Extinction rate of a population with threshold infection and death by isolation

Each site of an infinite chain is empty (0) or holds a particle (1). Strings of adjacent sites change as follows:
1 → 0 at rate 1
100 → 110, 001 → 011 and 101 → 111 at rate 0.5 each
010 → 000 at rate 0.5
Bound the gap α above the empty state: the supremum of the rates at which the mean particle number decays exponentially from every finite start.

Bounds are rounded outwards (lower ones down, upper ones up). Percentages come from the printed bounds.

Let [w] count the occurrences of a pattern w, with * for any site, and let a prime denote the expected rate of change. Empty sites can be eliminated, as in [10] = [1] − [11]. Then
[1]′ = −0.5[1] − 0.5[1*1]
[11]′ = [1] − 3[11]
[1*1]′ = [11] − 3[1*1] + [1**1] − 0.5[1*11] − 0.5[11*1]

Lower bounds. These equations need not close. It is enough to find a combination F, at least a multiple of the particle number, with F′ ≤ −γF in every finite configuration; then α ≥ γ.
- F = [1] has F′ = −0.5[1] − 0.5[1*1]. On the configurations 1, 11, 101, 111, 1001, 1011, 1101, 1111, −F′/F is 0.50, 0.50, 0.75, 0.67, 0.50, 0.67, 0.67, 0.75. In general −F′ − 0.5F = 0.5[101] + 0.5[111] ≥ 0, so α ≥ 0.5.
- F = 10[1] − [11] − 2[1*1] = 7[1] + [01] + 2[001] + 2[011] has F′ = −6[1] + [11] + [1*1] − 2[1**1] + [1*11] + [11*1]. On the configurations 1, 11, 101, 111, 1001, 1011, 1101, 1111, −F′/F is 0.60, 0.58, 0.61, 0.58, 0.70, 0.63, 0.63, 0.58. In general −F′ − 0.57F = 0.01[1] + 0.15[01] + 0.28[101] + 0.14[0010] + 2[1001] + 0.86[1011] + [1101] ≥ 0, so α ≥ 0.57.

Upper bounds. Ending the process once its particles span more than 3 sites only speeds the decay. The shapes 1, 11, 101, 111 then have the generator G = [[−2.5,1,0,0], [2,−3,0,1], [3,0,−4.5,0.5], [0,2,1,−4]]. The vector f = (20, 32, 20, 27) has −Gf = (18, 29, 16.5, 24) ≤ 0.907f, so α ≤ 0.907. Widths 2, 4, 6, 9, 12 with f optimized give 1.32, 0.734, 0.626, 0.5972, 0.59374 (the last in 4 s).

An F with F′ ≥ −γF likewise gives α ≤ γ. Linear programs over the patterns up to each length, verified in integers, give:
length | α ≥ | α ≤ | seconds
1 | 0.500 | 1.00 | 0.2
2 | 0.500 | 1.00 | 0.2
3 | 0.5857 | 0.720 | 0.2
4 | 0.5916 | 0.650 | 0.2
5 | 0.59294 | 0.619 | 0.3
6 | 0.59320 | 0.606 | 0.6
8 | 0.59326 | 0.5961 | 10

So 0.59326 ≤ α ≤ 0.59374, a width of 0.081% of the upper bound. Counts of single sites reach 84% of the upper bound.